A gap from dropping squares of the density: one C–H σ bond and two lone pairs of methanethiol with its C–H5 bond stretched to 2.60 Å

Methanethiol (CH₄S, SMILES CS), with its C–H5 bond stretched from 1.09 to 2.60 Å. We keep 6 electrons in 4 atom-centred combinations of RHF/6-31G* orbitals, and freeze the other 20. They are 1 = sp(S), 2 = p(S), 3 = p(C→H5), 4 = s(H5).
H = Σ h_pq E_pq + ½ Σ (pq|rs) (E_pq E_rs − δ_qr E_ps), where E_pq = a†_p↑ a_q↑ + a†_p↓ a_q↓. It is defined by these rounded integrals, in millihartree, with h_pq = h_qp and (pq|rs) = (qp|rs) = (rs|pq). Any others are small, and are set to zero.
h11 = −2429, h22 = −2059, h33 = −1603, h44 = −1274, h12 = −15, h13 = 55, h14 = −4, h23 = −59, h34 = −43
(11|11) = 579, (11|22) = 458, (11|33) = 227, (11|44) = 135, (22|22) = 472, (22|33) = 248, (22|44) = 149, (33|33) = 596, (33|44) = 243, (44|44) = 600
(12|12) = 83, (13|13) = 1, (14|14) = 1, (23|23) = 3, (34|34) = 6
(11|12) = −2, (11|13) = 1, (11|14) = 2, (11|23) = −3, (11|24) = −1, (11|34) = −2, (22|12) = 2, (22|13) = −5, (22|23) = 1, (22|34) = −2, (33|12) = −2, (33|14) = −4, (33|23) = −4, (33|24) = 2, (33|34) = −18, (44|12) = 7, (44|14) = −5, (44|23) = −3, (44|24) = 6, (44|34) = −13
(12|13) = −4, (12|14) = −1, (12|23) = −5, (12|24) = 1, (12|34) = 1, (13|23) = −1, (24|34) = −1

The aim is a proved window on the lowest singlet level, with a gap that comes from an operator below H whose levels can be written down. The exact low levels and their states were computed first, by diagonalization. No proof relies on them, but they were used to pose the problem, and help to choose where to start, which bounds to try or keep and when to stop. A ket such as |22ud⟩ is the normalized, spin-adapted configuration with those occupations n1, n2, …, where u and d are single electrons that raise and lower the running spin by ½ (Condon–Shortley phases, creators in orbital order). Numbers are shown rounded, so 0.00 need not be exactly zero, and bounds are rounded outwards. Any number whose inputs aren't all shown comes from unrounded values, and a list of the lowest or largest may stop within a tie.

Setting up
E₁ ≤ E₂ ≤ … are the levels of H on the 10 singlet configurations of 6 electrons.
Measure energies from ⟨22ud|H|22ud⟩ = −7374. The mean field of |22ud⟩, F_pq = h_pq + Σ_r n_r [(pq|rr) − ½(pr|rq)], has F11 = −656, F22 = −358.5, F33 = −119, F44 = −167, F12 = −9.5, F13 = 51, F14 = −9.5, F23 = −64.5 and F34 = −66.5, with the rest at most 4 in size.
The lowest diagonal energies:
  |22ud⟩ at 0
  ⟨2u2d|H|2u2d⟩ = F33 − F22 + ½(33|33) − (22|33) + ½(23|23) − 1.5(34|34) = −119 + 358.5 + ½·596 − 248 + ½·3 − 1.5·6 = 282 (p(S) → p(C→H5))
  ⟨2202|H|2202⟩ = F44 − F33 + ½(33|33) + ½(44|44) − (33|44) − (34|34) = −167 + 119 + ½·596 + ½·600 − 243 − 6 = 301 (p(C→H5) → s(H5))
  ⟨2ud2|H|2ud2⟩ = F44 − F22 + ½(44|44) − (22|44) + 1.5(23|23) − 1.5(34|34) = −167 + 358.5 + ½·600 − 149 + 1.5·3 − 1.5·6 = 338 (p(S) → s(H5))
  |2220⟩ at 397

A trial state for E₁
Let ψ be the normalized lowest state in a trial space of selected configurations, with the mean μ (an upper bound), the residual r = (H − μ)ψ and the variance σ² = |r|². Select |22ud⟩. Then μ = 0.0 and σ² = 24730. Adding a configuration f, with residual r and Δ = H_ff − μ, should lower μ by the second-order gain √(Δ²/4 + r²) − Δ/2 ≈ r²/Δ. Each addition cancels its share of σ², but brings new residuals.
Candidates to add:
  |2220⟩ (s(H5) → p(C→H5)): r = −97.6, Δ = 397, gain 23, share 38.5%
  |2202⟩: r = −91, Δ = 301, gain 25, share 33%
  |2u2d⟩: r = 65, Δ = 282, gain 14, share 17%
  |u22d⟩ (sp(S) → p(C→H5)): r = −51, Δ = 601, gain 4.3, share 11%
Add |2220⟩, |2202⟩ and |2u2d⟩, the best three of these for μ. Then μ = −56.1 and σ² = 5360. If the first level is E and the second is at least β > μ, then ⟨(H − E)(H − β)⟩ ≥ 0 gives Temple's bound E ≥ μ − σ²/(β − μ), whose last term is the loss.

Dropping every square
For any occupations ν, put ρ_pp = n_p − ν_p and, for p < q, ρ_pq = E_pq + E_qp. With a and b running over these pairs, H = c + Σ u_a ρ_a + W, where W = ½ Σ (a|b) ρ_a ρ_b and u_pq = h_pq + Σ_r [ν_r (pq|rr) − ½(pr|rq)]. Any part of W with a positive definite matrix is a sum of squares and can be dropped, as in Onsager's argument.
Take ν from |22ud⟩, so that u_pq = F_pq + ½ Σ_r (ν_r − 1)(pr|rq):
  u11 = −656 + ½(579 + 83) = −325
  u22 = −358.5 + ½(83 + 472) = −81
  u33 = −119 + ½(1 + 3) = −117
  u44 = −167 + ½(1) = −166.5
  u12 = −9.5, u13 = 49, u14 = −8, u23 = −66, u24 = 3.5, u34 = −66.5
There W has the mean ½ Σ (pq|pq)⟨ρ_pq²⟩ = ½ + ½ + ½·3 + 2·6 = 14.5, so c = −14.5. The rounded matrix (a|b) is positive definite, by an exact check, once 0.5 is added to each (pq|pq) with p < q. As ρ_pq² ≤ 4, this shows that W ≥ −½·0.5·4·6 = −6. That leaves the one-electron operator 1075 + Σ u_pq E_pq. Rotating the orbitals to diagonalize u turns its diagonal into −336.4, −11.1, −123.5 and −218.5. The lowest fillings in this sector:
  2022, one singlet: 1075 − 2·336.4 − 2·123.5 − 2·218.5 = −281.8
  2112, one singlet: −281.8 − 11.1 + 123.5 = −169.4
  2121, one singlet: −281.8 − 11.1 + 218.5 = −74.4
So E₁ ≥ −282 and E₂ ≥ −170. With β = −170, which isn't above μ, there's no bound yet.

Keeping squares within bonds
To keep more, split the orbitals into pieces, and keep back from W some squares within single pieces. Borrow ½ε ρ_pq² for each pair across pieces, with ε the least whole number that makes the rest positive definite given Σ ρ_pp = 0. For such a pair u ρ_pq − ½ε ρ_pq² ≥ −(|u| + ε) m, where m can be n_p + n_q, 2 or 4 − n_p − n_q, and we take these for ν_p + ν_q below, at and above 2. What remains is a sum of independent pieces, whose levels add.
The pieces are (3,4), orbital 1 and orbital 2. With nothing kept, ε = 1 and level 2 is β = −324, with three electrons in (3,4) and one electron in orbital 2. Each round scans a grid of multiples for each square, and a grid of changes to all of them at once. Each row is the best of one scan.
Changing these multiples of squares, with any others as they were (a negative one is borrowed):
  80(ρ44 − ρ33)²: ε = 1, β = −244
  150(ρ33 + ρ44)²: ε = 1, β = −174
  −100ρ11²: ε = 1, β = −324
  25ρ22²: ε = 1, β = −299
  60(ρ44 − ρ33)², 25(ρ33 + ρ44)², 25ρ11² and 25ρ22²: ε = 2, β = −219
Keep 150(ρ33 + ρ44)². Level 2 then has three electrons in (3,4) and one electron in orbital 2.
Changing these multiples of squares:
  70(ρ44 − ρ33)²: ε = 1, β = −104
  100(ρ33 + ρ44)²: ε = 1, β = −224
  −100ρ11²: ε = 1, β = −174
  25ρ22²: ε = 1, β = −149
  60(ρ44 − ρ33)², 160(ρ33 + ρ44)², 10ρ11² and 10ρ22²: ε = 1, β = −94
Keep 60(ρ44 − ρ33)², 160(ρ33 + ρ44)², 10ρ11² and 10ρ22². Level 2 then has three electrons in (3,4) and one electron in orbital 2.
Changing these multiples of squares:
  65(ρ44 − ρ33)²: ε = 1, β = −89
  150(ρ33 + ρ44)²: ε = 1, β = −104
  −100ρ11²: ε = 1, β = −94
  0ρ22²: ε = 1, β = −104
Keep 65(ρ44 − ρ33)². Level 2 then has three electrons in (3,4) and one electron in orbital 2. Another round finds nothing worth keeping.
Keeping 65(ρ44 − ρ33)² + 160(ρ33 + ρ44)² + 10ρ11² + 10ρ22², an exact check allows ε = 1. The pairs across pieces take c to −145 and the u_pp to −255.5, 1, 0 and −153. Each piece's levels, for 0, 1, 2, … electrons:
  (3,4): 793; 200, 403; singlets −69, 154, 435 and triplet 0; 47, 250; 487
  orbital 1: 551; 265.5; 0
  orbital 2: 38; 9; 0
The lowest sums that can be a singlet:
  nothing excited: −145 − 68.7 + 0 + 0 = −213.7
  three electrons in (3,4) and one electron in orbital 2: −145 + 47.1 + 0 + 9 = −88.9
  the second singlet of (3,4): −145 + 154 + 0 + 0 = 9.0
So E₁ ≥ −214 and E₂ ≥ −89. With β = −89, which isn't above μ, there's no bound yet.

Keeping the Coulomb terms
For a diagonal bound, keep back C = ½κ Σ (pp|qq) ρ_pp ρ_qq − ½η Σ ρ_pp² from W, and borrow ½ε ρ_pq² for each p < q, with ε large enough that the rest is positive definite given Σ ρ_pp = 0. Since ρ_pq is at most m = 2 − |n_p + n_q − 2| in size, H is at least the diagonal B = c + Σ u_pp ρ_pp + C − Σ |u_pq| m − ½ε Σ m². Scan 21 pairs of κ and η. With β for level 2 of B, these rows have the best pair and some others:
  κ = 0 and η = 0: ε = 0.5, β = −362.5
  κ = 0.5 and η = 40: ε = 0.5, β = −276
  κ = 0.8 and η = 40: ε = 0.5, β = −186
  κ = 1 and η = 10: ε = 20, β = −202
  κ = 1 and η = 20: ε = 7.5, β = −137
  κ = 1 and η = 40: ε = 2, β = −124
  κ = 1 and η = 80: ε = 0.5, β = −155
  κ = 1 and η = 160: ε = 0.5, β = −235
With κ = 1 and η = 40, an exact check allows ε = 2, and B is lowest in this sector for these occupations:
  2211, one singlet: −14.5 + 0 + 0 − 259.5 − 8 = −282
  2202, one singlet: −14.5 − 49.5 + 315 − 363 − 12 = −124
  2112, one singlet: −14.5 − 85.5 + 347 − 260.5 − 8 = −21.5
So E₁ ≥ −282 and E₂ ≥ −124. With β = −124, which isn't above μ, there's no bound yet.

Giving the squares back to the lowest configurations
On |22ud⟩, |2202⟩, |2ud2⟩ and |2u2d⟩, B is −282, −124, −21.5 and 30.5, whereas H_ff is 0, 301, 338 and 282. On the rest, B ≥ 181. Of six such sets of lowest configurations that were tried, this one best combines a wide gap with a small matrix.
Let i and j run over a model space, and on the span of the other configurations let H be at least a diagonal matrix with entries b_f > e. Completing the square in their amplitudes folds them into the effective Hamiltonian M_ij = H_ij − Σ_f H_if H_fj/(b_f − e) (Löwdin's partitioning). As H − e has no more negative eigenvalues than M − e, and M falls as e rises, level k is at least the lesser of e and M's k-th eigenvalue.
Fold into |22ud⟩, |2202⟩, |2ud2⟩ and |2u2d⟩, with b_f = B_f and e = 165. This e is a round value near the best one, which was found numerically. The largest terms:
  |2220⟩: couplings −98, 6, 1.4, 4.2; H_ff = 397, b_f − e = 17
  |2022⟩: couplings 0, 3, −99, 13; H_ff = 941, b_f − e = 400
  |u22d⟩: couplings −51, 0, 1, 11; H_ff = 601, b_f − e = 196.5
  |u2d2⟩: couplings 12, 72, 1, 1; H_ff = 647, b_f − e = 137.5
  |ud22⟩: couplings 0, 1.4, −61, 17; H_ff = 1342, b_f − e = 775
  |0222⟩: couplings 0, 1, 5.7, 1.4; H_ff = 1712, b_f − e = 1197
Then:
  M11 = 0 − 97.58²/17 − 51²/196.5 − 12²/137.5 = −574
  M22 = 301 − 72²/137.5 − 6²/17 − 3²/400 − … = 261
  M33 = 338 − 99²/400 − 61²/775 − 1.4²/17 − … = 309
  M44 = 282 − 4.2²/17 − 11²/196.5 − 13²/400 − … = 280
  M12 = −90.5 + 98·6/17 − 12·72/137.5 = −62
M's lower triangle:
  |22ud⟩: −574.4
  |2202⟩: −62, 261
  |2ud2⟩: 1, −92, 309
  |2u2d⟩: 92, −2, 84, 279.5
Its eigenvalues are −589, 172, 270 and 422. So E₂ ≥ 165. With β = 165, E₁ ≥ −56.1 − 5360/221 = −80.4.

Improving the trial state for E₁
Candidates to add:
  |2ud2⟩: r = −0.2334·92 − 0.182·80 − 0.93·7 + 0.20·1.4 = −42.3, Δ = 394, gain 4.5, share 33%
  |u22d⟩: r = −0.93·51 − 0.20·16 − 0.18·11 = −53, Δ = 657, gain 4.2, share 52%
  |u2d2⟩ (sp(S) → s(H5)): r = 0.2334·72.1 + 0.934·12 − 0.18 = 27.9, Δ = 703, gain 1.1, share 14.5%
Add |2ud2⟩ and |u22d⟩, the best two of these for the window. Then μ = −65.1 and σ² = 1530. So E₁ ≥ −65.1 − 1530/230 = −71.8. From here, aim for a window of at most 2 on E₁.
Candidates to add:
  |2022⟩: r = −13, Δ = 1006, gain 0.17, share 11%
  |u2d2⟩: r = 35.3, Δ = 712, gain 1.7, share 81%
  |ud22⟩: r = −10.8, Δ = 1407, gain 0.083, share 8%
Add |u2d2⟩, the best one of these for the window. Then μ = −66.90 and σ² = 404. So E₁ ≥ −66.897 − 404/232 = −68.64. Instead, |2022⟩ gives μ = −65.28, σ² = 1377, E₁ ≥ −71.26; |ud22⟩ gives μ = −65.19, σ² = 1457, E₁ ≥ −71.52.

Result
So E₁ lies in [−68.64, −66.89], a window of 1.75. Diagonalization gives E₁ = −67.240 and E₂ = 206 (computed).
Temple's loss with each β, for the states with σ² = 5360 and 404:
  no squares kept, β = −170: no bound
  squares within bonds, β = −89: no bound
  Coulomb terms, β = −124: no bound
  folding, β = 165: 24 and 1.7
  the exact E₂, β = 206: 20 and 1.5

A second case: one C–H σ bond and one lone pair of methanethiol with its H3–C–S–H6 dihedral at 90°

Methanethiol (CH₄S, SMILES CS), turned about its C–S bond so that the dihedral H3–C–S–H6 is 90° (from 61°). Bond lengths in Å: C–H3 1.08. We keep 4 electrons in 3 localized RHF/6-31G* orbitals, and freeze the other 22. Filled in the mean field: 1 = σ(C–H3), 2 = sp(S). Empty: 3 = σ*(C–H3).
Now H has these integrals:
h11 = −1803, h22 = −1652, h33 = −906, h12 = 10, h13 = −41, h23 = 4
(11|11) = 698, (11|22) = 209, (11|33) = 637, (22|22) = 576, (22|33) = 208, (33|33) = 633
(12|12) = 1, (13|13) = 155, (23|23) = 1
(11|12) = −9, (11|13) = −1, (11|23) = −5, (22|12) = 2, (22|13) = 21, (22|23) = 5, (33|12) = −7, (33|13) = −14, (33|23) = −4
(12|13) = −2, (12|23) = 1, (13|23) = −1

The aim is a proved window on the lowest singlet level, with a gap that comes from an operator below H whose levels can be written down. Again the exact levels and states were used to pose the problem, and help to choose where to start, which bounds to try or keep and when to stop.

Setting up
E₁ ≤ E₂ ≤ … are the levels of H on the 6 singlet configurations of 4 electrons.
Measure energies from ⟨220|H|220⟩ = 2h11 + 2h22 + (11|11) + (22|22) + 4(11|22) − 2(12|12) = −2·1803 − 2·1652 + 698 + 576 + 4·209 − 2 = −4802. The mean field of |220⟩ has F11 = −688, F22 = −659 and F33 = 628, with the rest at most 3 in size.
The lowest diagonal energies:
  |220⟩ at 0
  ⟨u2d|H|u2d⟩ = F33 − F11 − (11|33) + 2(13|13) = 628 + 688 − 637 + 2·155 = 989 (σ → σ*)
  ⟨2ud|H|2ud⟩ = F33 − F22 − (22|33) + 2(23|23) = 628 + 659 − 208 + 2 = 1081 (sp(S) → σ*)
  ⟨022|H|022⟩ = 2F33 − 2F11 + (11|11) + (33|33) − 4(11|33) + 2(13|13) = 2·628 + 2·688 + 698 + 633 − 4·637 + 2·155 = 1725 (σ² → σ*²)

A trial state for E₁
Select |220⟩. Then μ = 0.0 and σ² = 24032.
Candidates to add:
  |022⟩: r = 155, Δ = 1725, gain 14, share 99.97%
Add it. Then μ = −13.8 and σ² = 4.64.

Dropping every square
Take ν from |220⟩, so that u_pq = F_pq + ½ Σ_r (ν_r − 1)(pr|rq):
  u11 = −688 + ½(698 + 1 − 155) = −416
  u22 = −659 + ½(1 + 576 − 1) = −371
  u33 = 628 + ½(155 + 1 − 633) = 389.5
  u13 = 6, u23 = 4.5
There W has the mean ½ Σ (pq|pq)⟨ρ_pq²⟩ = 155 + 1 = 156, so c = −156. The rounded matrix (a|b) is positive definite, by an exact check, once 0.5 is added to each (pq|pq) with p < q. As ρ_pq² ≤ 4, this shows that W ≥ −½·0.5·4·3 = −3. That leaves the one-electron operator 1415 + Σ u_pq E_pq. Rotating the orbitals to diagonalize u turns its diagonal into −416.0, −371.0 and 389.6. The lowest fillings in this sector:
  220, one singlet: 1415 − 2·416.04 − 2·371.0 = −159.1
  211, one singlet: −159.1 + 371.0 + 389.6 = 601.5
  121, one singlet: −159.1 + 416.0 + 389.6 = 646.5
So E₁ ≥ −160 and E₂ ≥ 601. With β = 601, E₁ ≥ −13.81687 − 4.64/615 = −13.8245.

Keeping squares within bonds
The pieces are (1,3) and orbital 2. With nothing kept, ε = 1 and level 2 is β = 592, with three electrons in (1,3) and one electron in orbital 2.
Changing these multiples of squares:
  70ρ13²: ε = 1, β = 662
  50(ρ11 + ρ33)²: ε = 1, β = 637.5
  60ρ13² and 50(ρ11 + ρ33)²: ε = 1, β = 702
Keep 60ρ13² and 50(ρ11 + ρ33)². Level 2 then has three electrons in (1,3) and one electron in orbital 2.
Changing these multiples of squares:
  70ρ13²: ε = 1, β = 712
  150(ρ11 + ρ33)²: ε = 1, β = 802
  70ρ13² and 100(ρ11 + ρ33)²: ε = 1, β = 762
Keep 150(ρ11 + ρ33)². Level 2 then has three electrons in (1,3) and one electron in orbital 2.
Changing these multiples of squares:
  70ρ13²: ε = 1, β = 812
  100(ρ11 + ρ33)²: ε = 1, β = 752
  70ρ13² and 200(ρ11 + ρ33)²: ε = 1, β = 862
Keep 70ρ13² and 200(ρ11 + ρ33)². Level 2 then has three electrons in (1,3) and one electron in orbital 2. Another round finds nothing worth keeping.
Keeping 70ρ13² + 200(ρ11 + ρ33)², an exact check allows ε = 1. The pairs across pieces take c to −167 and the u_pp to −415, −370 and 389.5. Each piece's levels, for 0, 1, 2, … electrons:
  (1,3): 1630; 685, 1490; singlets 128, 1084, 1761 and triplet 804.5; 659, 1464; 1579
  orbital 2: 740; 370; 0
The lowest sums that can be a singlet:
  nothing excited: −167 + 127.85 + 0 = −39.15
  three electrons in (1,3) and one electron in orbital 2: −167 + 659.5 + 370 = 862.5
  the second singlet of (1,3): −167 + 1084.4 + 0 = 917.4
So E₁ ≥ −40 and E₂ ≥ 862. With β = 862, E₁ ≥ −13.81687 − 4.64/876 = −13.8222.
Keeping the Coulomb terms was also tried, and gives β = 654 in the best try (computed), so it isn't used. Treating the lowest few configurations exactly was also tried, and gives β = 988 in the best try (computed), but the simpler bounds above are kept.

Improving the trial state for E₁
Candidates to add:
  |2ud⟩: r = 0.996·1.41 − 0.089·2.8 = 1.16, Δ = 1095, gain 0.0012, share 29%
  |202⟩ (sp(S)² → σ*²): r = 0.996 − 0.089 = 0.91, Δ = 2967, gain 0.00028, share 18%
  |u2d⟩: r = 0.089·19.8 − 0.996·1.414 = 0.35, Δ = 1003, gain 0.00012, share 3%
  |ud2⟩ (σ sp(S) → σ*²): r = 0.996·1.414 + 0.089·1.41 = 1.534, Δ = 1926, gain 0.0012, share 51%
Add |2ud⟩, |202⟩ and |ud2⟩, the best three of these for the window. Then μ = −13.81954 and σ² = 0.123. So E₁ ≥ −13.81954 − 0.123/876 = −13.81969.

Result
So E₁ lies in [−13.81969, −13.81954], a window of 0.00015. Diagonalization gives E₁ = −13.819667 and E₂ = 988 (computed).
Temple's loss with each β, for the states with σ² = 4.64 and 0.123:
  no squares kept, β = 601: 0.0075 and 0.00020
  squares within bonds, β = 862: 0.0053 and 0.00014
  the exact E₂, β = 988: 0.0046 and 0.00012